Building Bazley's bound for ¹Σ⁺, ³Σ⁺ and ³Π in two electrons on charges 3/2 and 3/4 at R = 1 bohr

Two electrons move in the continuum around fixed point charges: X(1) and X(2) are a distance R apart, where R = 1. In atomic units Ĥ = h₁ + h₂ + 1/r₁₂, with h = −∇²/2 − (3/2)/r_X(1) − (3/4)/r_X(2). Energies omit the Coulomb energy among the centres, (9/8)/1 = 1.125. The point group is C∞v, of whose rotations about the z axis only multiples of 45° are used to sort the states. In each of the sectors ¹Σ⁺ (totally symmetric), ³Σ⁺ and ³Π (transforming like x), the levels are E₀ ≤ E₁ ≤ …, with each multiplet counted once. Which configurations carry the lower bound on E₀?

Bounds are rounded outwards (lower ones down, upper ones up). Gaps and percentages come from the printed numbers.

The states of h below −0.131 are counted by the eigenvalues above 1 of its Birman–Schwinger kernel. Expanding that in 1300 Sturmians, with a bound on the rest, shows that eigenvalue number 31 is at most 0.902, so there are only 30: 10×σ + 6×π + 3×δ + φ. Gaussian orbitals |i⟩ approximate those, and 5×σ + 3×π + δ more, marked °, allow for correlation. Bounds on their residuals prove h ≥ Σ eᵢ|i⟩⟨i| − 0.131(1 − P), where P projects on all 43. These are the main ones used below, with their radius about the centre of charge, their mean inverse distance from each kind of centre (which shows where they sit) and their e:

orbital | √⟨r²⟩ | ⟨1/r_X(1)⟩ | ⟨1/r_X(2)⟩ | e
1σ | 1.02 | 1.58 | 1.09 | −1.8572
2σ | 2.17 | 0.66 | 0.75 | −0.7154
1π | 2.59 | 0.51 | 0.49 | −0.5976
3σ | 3.37 | 0.46 | 0.39 | −0.5373
4σ | 5.6 | 0.27 | 0.30 | −0.3027
5σ | 4.9 | 0.26 | 0.26 | −0.2856
2π | 5.0 | 0.25 | 0.25 | −0.2832
3π | 6.2 | 0.24 | 0.23 | −0.2709
6σ | 7.1 | 0.22 | 0.20 | −0.2518
4π | 9.9 | 0.14 | 0.14 | −0.1591
10σ | 12 | 0.13 | 0.12 | −0.1456
11σ° | 6.3 | 0.35 | 0.44 | −0.0522
7π° | 6.6 | 0.34 | 0.32 | −0.0427
12σ° | 6.4 | 0.40 | 0.34 | −0.0205
9π° | 1.8 | 1.22 | 0.86 | 0.9480
14σ° | 1.8 | 1.16 | 1.49 | 0.9876
15σ° | 1.5 | 2.69 | 0.99 | 1.3974

Without repulsion a configuration has its bare energy, the sum of its e. A state with an electron outside P is only known to lie above −1.8572 − 0.131 = −1.9882, a ceiling on every bound from these orbitals. Bazley's projection restores part of the repulsion: by Cauchy–Schwarz, 1/r₁₂ is at least the operator that is (Q r₁₂ Q)⁻¹ on a set Q of configurations and 0 elsewhere, so that replacement lowers every level. A bound is set either by an eigenvalue of the matrix inside Q or by something left outside. Q starts from the lowest configuration. Each later step adds the lowest one outside if that holds the bound down, and otherwise the one that gains most at that step. The first few give a certificate: with their bare energies D on a diagonal and a rounded matrix M ≥ Q r₁₂ Q, completing squares in D + M⁻¹ − x leaves as many negative ones as there are eigenvalues below x. That is done with the exact M⁻¹ and shown rounded, without terms under 0.0005, and rounding M and x can leave it a little below the table's row for the same configurations. The conclusions use each table's last row, and not these short certificates.

¹Σ⁺ has 15·16/2 (σ⊗σ) + 9·10/2 (π⊗π) + 4·5/2 (δ⊗δ) + 1·2/2 (φ⊗φ) = 176 configurations. From above, 256 correlated Gaussians give −2.8036, which leaves 0.9108 to recover from bare (1σ)².

added to Q | its bare energy | bound set by | E₀ ≥ | recovered
(1σ)² | −1.8572 − 1.8572 = −3.7144 | Q's matrix | −2.9441 | 84.6%
1σ 3σ | −1.8572 − 0.5373 = −2.3945 | Q's matrix | −2.9291 | 86.2%
1σ 15σ° | −1.8572 + 1.3974 = −0.4598 | Q's matrix | −2.9165 | 87.6%
1σ 12σ° | −1.8572 − 0.0205 = −1.8777 | Q's matrix | −2.9095 | 88.4%
1σ 6σ | −1.8572 − 0.2518 = −2.1090 | Q's matrix | −2.9026 | 89.1%
1σ 10σ | −1.8572 − 0.1456 = −2.0028 | Q's matrix | −2.8964 | 89.8%
1σ 14σ° | −1.8572 + 0.9876 = −0.8696 | Q's matrix | −2.8925 | 90.2%
all 176 |  | Q's matrix | −2.8346 | 96.6%

For the first three, with x = −2.918:

rows of M | rows of M⁻¹, to four decimals | diagonal of D + M⁻¹ − x
1.299  −0.355  −0.178 | 0.8121  0.0968  0.1157 | 0.0157
−0.355  3.222  −0.204 | 0.0968  0.3248  0.0588 | 0.8483
−0.178  −0.204  1.420 | 0.1157  0.0588  0.7272 | 3.1854

The quadratic form is about 3.185(v₃ + 0.036v₁ + 0.018v₂)² + 0.847(v₂ + 0.112v₁)² + 0.0010v₁². Outside Q nothing is below 1σ 2σ at −2.5726, so E₀ ≥ −2.918, against the table's −2.9165.

³Σ⁺ has 15·14/2 (σ⊗σ) + 9·8/2 (π⊗π) + 4·3/2 (δ⊗δ) = 147 configurations. From above, 256 correlated Gaussians give −2.1263, which leaves 0.4463 to recover from bare 1σ 2σ.

added to Q | its bare energy | bound set by | E₀ ≥ | recovered
1σ 2σ | −1.8572 − 0.7154 = −2.5726 | 1σ 3σ | −2.3945 | 39.9%
1σ 3σ | −1.8572 − 0.5373 = −2.3945 | 1σ 4σ | −2.1599 | 92.5%
1σ 4σ | −1.8572 − 0.3027 = −2.1599 | Q's matrix | −2.1519 | 94.3%
2σ 3σ | −0.7154 − 0.5373 = −1.2527 | Q's matrix | −2.1479 | 95.2%
1σ 11σ° | −1.8572 − 0.0522 = −1.9094 | Q's matrix | −2.1465 | 95.5%
2σ 14σ° | −0.7154 + 0.9876 = 0.2722 | Q's matrix | −2.1455 | 95.7%
1σ 14σ° | −1.8572 + 0.9876 = −0.8696 | Q's matrix | −2.1446 | 95.9%
all 147 |  | Q's matrix | −2.1289 | 99.4%

For the first four, with x = −2.151:

rows of M | rows of M⁻¹, to four decimals | diagonal of D + M⁻¹ − x
2.38  −0.08  −0.60  −0.36 | 0.4384  0.0106  0.0484  0.0376 | 0.0168
−0.08  3.29  0.08  −0.10 | 0.0106  0.3046  −0.0036  0.0086 | 0.0611
−0.60  0.08  5.31  0.14 | 0.0484  −0.0036  0.1939  −0.0025 | 0.1850
−0.36  −0.10  0.14  4.05 | 0.0376  0.0086  −0.0025  0.2506 | 1.1489

The quadratic form is about 1.149(v₄ + 0.033v₁ + 0.007v₂ − 0.002v₃)² + 0.185(v₃ + 0.262v₁ − 0.019v₂)² + 0.0609(v₂ + 0.185v₁)² + 0.0008v₁². Outside Q nothing is below 1σ 5σ at −2.1428, so E₀ ≥ −2.151, against the table's −2.1479.

³Π has 15·9 (σ⊗π) + 9·4 (π⊗δ) + 4·1 (δ⊗φ) = 175 configurations. From above, 256 correlated Gaussians give −2.0664, which leaves 0.3884 to recover from bare 1σ 1π.

added to Q | its bare energy | bound set by | E₀ ≥ | recovered
1σ 1π | −1.8572 − 0.5976 = −2.4548 | 1σ 2π | −2.1404 | 80.9%
1σ 2π | −1.8572 − 0.2832 = −2.1404 | 1σ 3π | −2.1281 | 84.1%
1σ 3π | −1.8572 − 0.2709 = −2.1281 | Q's matrix | −2.0832 | 95.7%
1π 3σ | −0.5976 − 0.5373 = −1.1349 | Q's matrix | −2.0805 | 96.4%
1σ 7π° | −1.8572 − 0.0427 = −1.8999 | Q's matrix | −2.0795 | 96.6%
1σ 9π° | −1.8572 + 0.9480 = −0.9092 | Q's matrix | −2.0785 | 96.9%
3σ 9π° | −0.5373 + 0.9480 = 0.4107 | Q's matrix | −2.0779 | 97.0%
all 175 |  | Q's matrix | −2.0683 | 99.5%

For the first four, with x = −2.083:

rows of M | rows of M⁻¹, to four decimals | diagonal of D + M⁻¹ − x
2.67  −0.08  −0.74  −0.34 | 0.3920  0.0057  0.0489  0.0297 | 0.0202
−0.08  4.74  0.09  0.00 | 0.0057  0.2111  −0.0025  0.0005 | 0.1537
−0.74  0.09  5.89  0.06 | 0.0489  −0.0025  0.1759  0.0014 | 0.1308
−0.34  0.00  0.06  4.39 | 0.0297  0.0005  0.0014  0.2301 | 1.1782

The quadratic form is about 1.178(v₄ + 0.025v₁ + 0.001v₃)² + 0.154(v₂ + 0.037v₁ − 0.016v₃)² + 0.131(v₃ + 0.374v₁)² + 0.0010v₁². Outside Q nothing is below 1σ 4π at −2.0163, so E₀ ≥ −2.083, against the table's −2.0805.

Taking out of the full Q every configuration with an orbital of one symmetry lowers the bounds by:

orbitals | ¹Σ⁺ | ³Σ⁺ | ³Π
σ | 0.8798 (to bare (1σ)²) | 0.4437 (to bare 1σ 2σ) | 0.3865 (to bare 1σ 1π)
π | 0.0269 | 0.0042 | 0.3865 (to bare 1σ 1π)
δ | 0.0006 | under 0.0001 | 0.0031
φ | under 0.0001 | unused | under 0.0001

The full bounds took 15 s. In the vector that attains each (uncertified), the slack comes from the projected repulsion and from replacing h by e. Those two parts reach from the unrounded bound up to that vector's own true energy, and so need not add up to the gap to the Gaussians' upper bound. That gap is also given relative to the ionization energy (the ion's ground energy, from a separate trial function, less this level's upper bound: −1.857 + 2.803 = 0.946 for ¹Σ⁺, −1.857 + 2.126 = 0.269 for ³Σ⁺, −1.857 + 2.066 = 0.209 for ³Π).

sector | leading weights | true − projected repulsion | ⟨h₁ + h₂⟩ − bare | gap
¹Σ⁺ | (1σ)² 0.949, 1σ 3σ 0.029, 1σ 2σ 0.0045 | 0.8301 − 0.7949 = 0.0352 | 0.0020 | 0.0310 (3.3%)
³Σ⁺ | 1σ 2σ 0.827, 1σ 4σ 0.111, 1σ 3σ 0.045 | 0.3785 − 0.3762 = 0.0023 | 0.0016 | 0.0026 (0.97%)
³Π | 1σ 1π 0.801, 1σ 3π 0.186, 1σ 7π° 0.0040 | 0.3189 − 0.3173 = 0.0016 | 0.0010 | 0.0019 (0.91%)